18 spin-polarized electrons on Haldane's sphere at 2l = 26 with gate-screened repulsion in the n = 2 level

N = 18 spin-polarized electrons share the 27 orbitals of one Landau level on a sphere, a finite shell with l = 13. That is one flux quantum below the value 2l = (3/2) N of the conjugate Laughlin ν = 2/3 state. With n_m the number of pairs of angular momentum 2l − m (m odd), and Haldane's pseudopotentials V_m as coefficients,
H = 0.2225 n₁ + 0.1953 n₃ + 0.1469 n₅ + 0.0917 n₇ + 0.0673 n₉ + 0.0534 n₁₁ + 0.0447 n₁₃ + 0.0388 n₁₅ + 0.0348 n₁₇ + 0.0321 n₁₉ + 0.0302 n₂₁ + 0.0289 n₂₃ + 0.0283 n₂₅.
These are the rounded values for 1/r − 1/√(r² + 16) (in units of e²/εℓ) in the n = 2 Landau level, with r the chord in magnetic lengths ℓ and radius √11. There is no neutralizing background. Bound the ground-state energy E.

Bounds are rounded outwards (lower ones down, upper ones up), and the certificate's constant down. Gaps come from the printed numbers, and the shares of the excess are rounded to sum to 100%.

The 13 numbers n_m ≥ 0 sum to 153. Spread evenly over the pair states they give 16.691, the mean energy of all 4,686,825 states. The occupations 111110000001111111111111000 of the L_z orbitals give E ≤ 16.202. An unrestricted determinant (0.1 s) gives E ≤ 16.152. The best vector in 94,257 occupation states (45 s) gives E ≤ 16.087. Gaps to the best upper bound are given as shares of the 0.604 gained below that mean.

Minimizing ⟨H⟩ over mean n_m, under conditions that every state obeys, bounds E from below. The rank-k density multipole has the square G_k = 18 + 2 Σ R_k(m) n_m ≥ 0, where the 6j symbol in R_k(m) = 27(−1)^m{13 13 26−m; 13 13 k} makes it a polynomial in x = (26 − m)(27 − m)/364 − 1: R₁ = x, R₂ = (1092 x² + 3 x − 364)/725. The nine holes form h_m = n_m − (1/3) w_m ≥ 0 pairs in a channel of w_m states, so n₁ ≥ 17, n₃ ≥ 47/3, n₅ ≥ 43/3 and so on.
With G₁ alone, the minimum 12.142 has n₇ ≈ 75.65 and n₉ ≈ 77.35, where R₁ ≈ 0.044, −0.159 and G₁ = 0. Dually, with rounded multipliers, every V_m ≥ 0.0864 + 0.1200 R₁, and Σ R_k n_m ≥ −9, so E ≥ 153·0.0864 − 9·0.1200 ≥ 12.139.
With G₁ and G₂ alone, the minimum 14.904 has n₁ ≈ 35.02, n₉ ≈ 96.78 and n₂₅ ≈ 21.21, where R₂ ≈ 0.431, −0.464, 0.984 and G₁ = G₂ = 0. Dually, again with rounded multipliers, every V_m ≥ 0.1071 + 0.1227 R₁ + 0.0438 R₂, so E ≥ 153·0.1071 − 9·0.1665 ≥ 14.887.
With G₁, …, G₅ alone, the minimum 15.061 has n₁ ≈ 29.19, n₇ ≈ 59.61, n₉ ≈ 30.38, n₁₉ ≈ 18.54 and n₂₁ ≈ 15.29, where R₅ ≈ −0.427, 0.109, −0.255, 0.312, −0.069 and G₁ = G₂ = G₃ = G₅ = 0.
With G₁, …, G₆ alone, the minimum 15.413 has n₁ ≈ 33.50, n₅ ≈ 7.06, n₇ ≈ 44.90, n₁₃ ≈ 38.64, n₁₅ ≈ 24.83 and n₂₅ ≈ 4.07, where R₆ ≈ −0.464, 0.119, −0.295, 0.336, 0.096, 0.885 and G₁ = G₂ = G₄ = G₅ = G₆ = 0.
Each row gives the bound, and the multipole that its minimum violates most, both from unrounded n_m.
conditions | E ≥ | gap | worst multipole | time
G_k, k ≤ 1 | 12.142 | 653% | G₂ = −129 | <1 ms
G_k, k ≤ 2 | 14.904 | 196% | G₅ = −100 | <1 ms
G_k, k ≤ 3 | 14.904 | 196% | G₅ = −100 | <1 ms
G_k, k ≤ 4 | 14.904 | 196% | G₅ = −100 | <1 ms
G_k, k ≤ 5 | 15.061 | 170% | G₆ = −76 | 1 ms
G_k, k ≤ 6 | 15.413 | 112% | G₇ = −64 | 2 ms
G_k, k ≤ 8 | 15.762 | 54% | G₁₁ = −42 | 2 ms
G_k, k ≤ 10 | 15.775 | 52% | G₁₁ = −44 | 3 ms
G_k, k ≤ 12 | 15.834 | 42% | G₁₆ = −13 | 7 ms
G_k, k ≤ 16 | 15.840 | 41% | G₂₂ = −1.8 | 10 ms
G_k, k ≤ 20 | 15.840 | 41% | G₂₂ = −1.8 | 10 ms
G_k, k ≤ 26 | 15.845 | 40% | all ≥ 0 | 10 ms
all G_k, holes | 15.915 | 28% | all ≥ 0 | 20 ms
Onsager's choice, subtracting the potential's own multipole expansion, gives 14.893 (gap 198%).

A rounded certificate for the full linear program subtracts
0.06421 G₁ + 0.02351 G₂ + 0.00548 G₅ + 0.00582 G₆ + 0.00223 G₇ + 0.00059 G₁₆ + 0.00072 G₁₇ + 0.0001 G₁₈ + 0.01539 h₃ + 0.01363 h₅ + 0.0005 h₁₇ + 0.00036 h₁₉
from H, leaving the constant −1.406440 and pair energies ≥ 0.113204. So E ≥ 153·0.113204 − 1.406440 ≥ 15.913. The best trial state's excess of 0.174 over that sits, by unrounded values, in G₂ (24%), h₅ (20%), h₃ (14%), G₆ (13%), G₅ (12%) and G₇ (7%), with the other 10% in smaller terms. The unrounded certificate, which isn't printed, proves the stronger 15.915.

For cubic O, O†O + OO† has no three-body part, so it constrains the n_m too. Its positivity for O = a†a†a† (T1: 35 blocks up to 5×5, 80 ms) leaves the bound as it is. Adding O = a†a†a (T2: 39 blocks up to 13×13, 0.2 s) gives 16.004 (gap 14%). In all, 16.004 ≤ E ≤ 16.087, with the lower bound from the run with T2, whose own certificate isn't printed.

The mean n_m for m ≤ 19 at each optimum, and the structure factor from all the unrounded n_m (uncertified):
m | x | spread evenly | linear program | + T1, T2 | best trial
1 | 0.79 | 22.23 | 21.08 | 22.75 | 21.88
3 | 0.52 | 20.49 | 15.67 | 16.58 | 17.21
5 | 0.27 | 18.74 | 14.33 | 14.71 | 16.88
7 | 0.04 | 17.00 | 30.14 | 20.33 | 18.64
9 | −0.16 | 15.26 | 15.43 | 15.71 | 16.70
11 | −0.34 | 13.51 | 12.45 | 16.75 | 15.61
13 | −0.50 | 11.77 | 11.78 | 13.28 | 12.72
15 | −0.64 | 10.03 | 8.02 | 11.28 | 10.55
17 | −0.75 | 8.28 | 6.33 | 8.42 | 8.26
19 | −0.85 | 6.54 | 5.00 | 5.84 | 6.23
G_k/18 for k = 1, …, 12, linear program: 0, 0, 0.23, 1.51, 0, 0, 0, 0.77, 0.85, 0.05, 0.19, 0.35.
+ T1, T2: 0.003, 0.05, 1.12, 0.36, 0.14, 0.14, 0.22, 0.42, 0.46, 0.36, 0.28, 0.40.
Best trial: 0.004, 0.10, 0.84, 0.47, 0.22, 0.22, 0.31, 0.37, 0.41, 0.40, 0.40, 0.42.

Adding ⟨H⟩ ≤ 16.087 and extremizing each quantity proves that every ground state has 19.56 ≤ ⟨n₁⟩ ≤ 23.44, 15.66 ≤ ⟨n₃⟩ ≤ 20.33, 2.18 ≤ ⟨G₃⟩ ≤ 21.16 and G₁ ≤ 1.34. As L(L + 1) = 182 G₁, its angular momentum is L ≤ 15, out of a possible 81.